Classical Heisenberg spins on the three-layer fcc(111) film, with J₁, J₁′ and J₁″

The infinite three-layer fcc(111) film consists of the integer points (x, y, z) with x − y ≡ z mod 3 and z = 0, 2 (type A) or 1 (type B), with metric R² = x² + xy + y² + 2z². Each site has a classical unit vector S in three dimensions, and H = Σ J Sᵢ·Sⱼ, counting each pair once, with couplings labelled by symmetry class.

class | R² | example | pairs per site
1 | 3 | (0,0,0) to (1,1,0), A–A | 2
1′ | 3 | (0,0,0) to (1,0,1), A–B | 2
1″ | 3 | (1,0,1) to (0,2,1), B–B | 1

Bound the ground-state energy per site, E₀, for (J₁, J₁′, J₁″) = (5, 5, −4), (−3, 2, 2), (12, 13, 4) and (20, 16, 5).

Decimal bounds are rounded outwards (lower ones down, upper ones up). Gaps come from the printed bounds.

The Luttinger–Tisza method relaxes |S| = 1 on every site to ⟨|S|²⟩ = 1 on average. The energy is then a quadratic form in Fourier modes, so E₀ ≥ min λ(k), where λ is the lowest eigenvalue of Λ = ½ Σ J e^(ik·r), summed over the separations r from one sublattice to another. Here k·r = ux + vy, and the sublattices are those of (0,0,0), (0,1,2) and (1,0,1). The nonzero upper entries are
Λ₁₁ = Λ₂₂ = J₁(cos(2u−v) + cos(u+v) + cos(u−2v))
Λ₁₃ = (1/2)J₁′(e^(iu) + e^(−iv) + e^(i(−u+v)))
Λ₂₃ = (1/2)J₁′(e^(i(u−v)) + e^(iv) + e^(−iu))
Λ₃₃ = J₁″(cos(2u−v) + cos(u+v) + cos(u−2v))

Symmetric points of the zone, with some exact eigenvalues, are:
k₁ = (0°, 0°): 3J₁, and two more
k₂ = (120°, 0°): −3J₁″/2, −3J₁/2 (×2)
k₃ = (120°, 60°): −J₁, and two more

For (5, 5, −4), in terms of each class's mean C = ⟨Sᵢ·Sⱼ⟩, the energy per site is E = 10C₁ + 10C₁′ − 4C₁″ ≥ −24. A squared sum of the spins a, b, c, … of a cluster is never negative, and averaging it over the cluster's symmetry images constrains these means. Brackets give the classes of its pairs. Elaborate squares can do better than simple ones, but are listed only where they match the best bound from λ.
On the regular tetrahedron a (2,−1,0), b (0,0,0), c (1,1,0), d (1,0,1) [ab, ac, bc in class 1; ad, bd, cd in 1′], ⟨|a + b + c + d|²⟩ = 4 + 6C₁ + 6C₁′, so L₁ = 2 + 3C₁ + 3C₁′ ≥ 0. So E + 32/3 = (10/3)L₁ + 4(1 − C₁″) ≥ 0.
In floating point, λ = −15.6683, −15/2, −6.2228 at the symmetric points. The least found is −15.6683, at k₁. That is weaker than the bound so far. The eigenvector at (0°, 0°) would need |S|² = (0.16, 0.16, 2.68) on the sublattices.
Lyons and Kaplan fix ⟨|S|²⟩ on each type of site, so a shift of Λ’s diagonal that sums to zero costs unit spins nothing. Adding −19/6 on A and 19/3 on B lifts the least λ to −32/3, at k₁ and k₂.
Coplanar spins at azimuth k·r + φ on the site at r (one φ for each sublattice), with k = (0°, 70.5°), φ = (0°, 0°, 180°), all at polar angle 90° (as whenever none is given), have C = (−0.03651, −0.55587, −0.03651) and E ≤ −5.7777. Noncoplanar spins with k = (120°, 0°), φ = (0°, 180°, 180°) and polar angles (70.5°, 70.5°, 180°) have C = (−0.332859, −0.333807, 1) and E ≤ −10.6666. So −32/3 ≤ E₀ ≤ −10.6666. Relative to the size of the upper bound, the gaps were 125% (bonds) and 0.00063% (squares, at the level of rounding).

For (−3, 2, 2), E = −6C₁ + 4C₁′ + 2C₁″ ≥ −12.
On the regular tetrahedron a (0,0,0), b (0,−1,1), c (1,0,1), d (−1,1,1) [ab, ac, ad in 1′; bc, bd, cd in 1″], L₂ = ⟨|2a + b + c + d|²⟩ = 7 + 12C₁′ + 6C₁″ ≥ 0. So E + 25/3 = (1/3)L₂ + 6(1 − C₁) ≥ 0.
Here λ = −10.1168, −3, −2.3723 at the symmetric points. The least found is −10.1168, at k₁. That is weaker than the bound so far. The eigenvector at (0°, 0°) would need |S|² = (1.403, 1.403, 0.194) on the sublattices.
Adding 8/3 on A and −16/3 on B lifts the least λ to −25/3, at k₁ and k₂.
Collinear spins with k = (0°, 0°), φ = (0°, 0°, 180°) have C = (1, −1, 1) and E = −8. Noncoplanar spins with k = (120°, 0°), φ = (0°, 0°, 180°) and polar angles (180°, 180°, 48.2°) have C = (1, −0.66653, 0.16640) and E ≤ −8.3333. So −25/3 ≤ E₀ ≤ −8.3333. The gaps were 44% (bonds) and 0.00040% (squares, at the level of rounding).

For (12, 13, 4), E = 24C₁ + 26C₁′ + 4C₁″ ≥ −54.
On the sites of L₂, ⟨|a + b + c + d|²⟩ = 4 + 6C₁′ + 6C₁″, so L₃ = 2 + 3C₁′ + 3C₁″ ≥ 0.
On (2,−1,0), (0,0,0), (1,1,0) [all pairs in class 1], ⟨|a + b + c|²⟩ = 3 + 6C₁, so L₄ = 1 + 2C₁ ≥ 0. So E + 55/3 = (22/3)L₁ + (4/3)L₃ + L₄ ≥ 0.
Here λ = −6.0749, −18, −18.0250 at the symmetric points. The least found is −18.2022, at k = (93.6°, −13.6°). A grid of N steps along each reciprocal period misses at most B(2π/N)²/8, where B sums bounds on Λ's second derivatives in those phases. With B = 170/3, the grids N = 8, 64, 8192 (refined only where needed, in interval arithmetic) have the least λ = −18.1326, −18.2022, −18.2022, and so prove E₀ ≥ −22.6, −18.271, −18.2023, in 5 s. The eigenvector there would need |S|² in about the ratio 1 : 1 : 0.45 on the sublattices.
Adding 21/25 on A and −42/25 on B lifts the least λ to −18.0238, at k = (74.5°, −42.9°). With B = 170/3, the grid N = 8192 has the least λ = −18.0238, and so proves E₀ ≥ −18.0239, in 7 s.
Coplanar spins with k = (0°, −92°), φ = (0°, 0°, 180°) have C = (−0.3557877, −0.3100670, −0.3557877) and E ≤ −18.0237. So −18.0239 ≤ E₀ ≤ −18.0237. The gaps were 200% (bonds), 1.7% (squares), 0.99% (Luttinger–Tisza) and 0.0011% (Lyons–Kaplan, all from the grid and rounding).

For (20, 16, 5), E = 40C₁ + 32C₁′ + 5C₁″ ≥ −77. Better, E + 167/6 = 9L₁ + (5/3)L₃ + (13/2)L₄ ≥ 0.
Here λ = −3.2216, −30, −26.0739 at the symmetric points. The least found is −30, at k₂. That is weaker than the bound so far.
Adding 217/50 on A and −217/25 on B lifts the least λ to −26.2926, at k = (90.3°, −20.4°). With B = 272/3, the grid N = 8192 has the least λ = −26.29259, and so proves E₀ ≥ −26.2926, in 5 s.
Coplanar spins with k = (98.3°, 0°), φ = (0°, 0°, 180°) have C = (−0.415678, −0.237096, −0.415678) and E ≤ −26.2925. So −26.2926 ≤ E₀ ≤ −26.2925. The gaps were 193% (bonds), 5.9% (squares) and 0.00038% (Lyons–Kaplan, all from the grid and rounding).